Energy bounds for the spin-3/2 XXZ chain with correlated random bonds

An infinite chain has spins Sₙ of length 3/2 (ħ = 1). A bond of type A adds SˣₙSˣₙ₊₁ + SʸₙSʸₙ₊₁ + 2 SᶻₙSᶻₙ₊₁ to H, and one of type B adds 0.25 (SˣₙSˣₙ₊₁ + SʸₙSʸₙ₊₁) + 0.5 SᶻₙSᶻₙ₊₁. The letters form a Markov chain: A follows A with probability 1/3, and follows B with probability 1/2. Bound the ground-state energy per site, e.

Bounds are rounded outwards (lower ones down, upper ones up). Gaps come from the printed bounds.

A and B have frequencies 3/7 and 4/7. Share each term equally among the windows of three spins that hold it. H is the sum of the windows' operators, so e is at least the mean of their lowest levels.

bonds | frequency | operator | lowest level
AA | 1/7 | 0.5 (Sˣ₁Sˣ₂ + Sʸ₁Sʸ₂) + Sᶻ₁Sᶻ₂ + 0.5 (Sˣ₂Sˣ₃ + Sʸ₂Sʸ₃) + Sᶻ₂Sᶻ₃ | −4.8383
AB | 2/7 | 0.5 (Sˣ₁Sˣ₂ + Sʸ₁Sʸ₂) + Sᶻ₁Sᶻ₂ + 0.125 (Sˣ₂Sˣ₃ + Sʸ₂Sʸ₃) + 0.25 Sᶻ₂Sᶻ₃ | −3.0851
BA | 2/7 | 0.125 (Sˣ₁Sˣ₂ + Sʸ₁Sʸ₂) + 0.25 Sᶻ₁Sᶻ₂ + 0.5 (Sˣ₂Sˣ₃ + Sʸ₂Sʸ₃) + Sᶻ₂Sᶻ₃ | −3.0851
BB | 2/7 | 0.125 (Sˣ₁Sˣ₂ + Sʸ₁Sʸ₂) + 0.25 Sᶻ₁Sᶻ₂ + 0.125 (Sˣ₂Sˣ₃ + Sʸ₂Sʸ₃) + 0.25 Sᶻ₂Sᶻ₃ | −1.2096

So e ≥ −2.7997.

From above, cut the chain into blocks in symmetrized ground states, so that cut bonds average to zero. For example, open blocks have ground energies −5.303 for A, −1.326 for B, −14.419 for AAA, −10.805 for AAB, −11.213 for ABA, −7.383 for ABB, −7.253 for BAB and −3.605 for BBB. Cuts chosen from left to right, each after seeing the bonds of the longest allowed block and the next bond, give e ≤ −1.862 for blocks of up to 2 spins, −2.404 for 4 and −2.540 for 6.

In the optimized lower bounds below, each window may pass to the next any operator on their common spins, which can beat the shares printed above. A gap is the distance to −2.540, as a fraction of |e| ≈ 2.540.

spins | words | equal shares | gap | optimized | gap | time
3 | 4 | −2.7997 | 10% | −2.761 | 8.7% | 0.6 s
4 | 8 | −2.785 | 9.6% | −2.749 | 8.2% | 6 s

Hence −2.749 ≤ e ≤ −2.540. The lower bound comes from the optimized windows of four spins in this table, by a separate certificate that is not printed. As an uncertified estimate, a matrix-product state on a typical sample of 1500 bonds has −2.744 per site.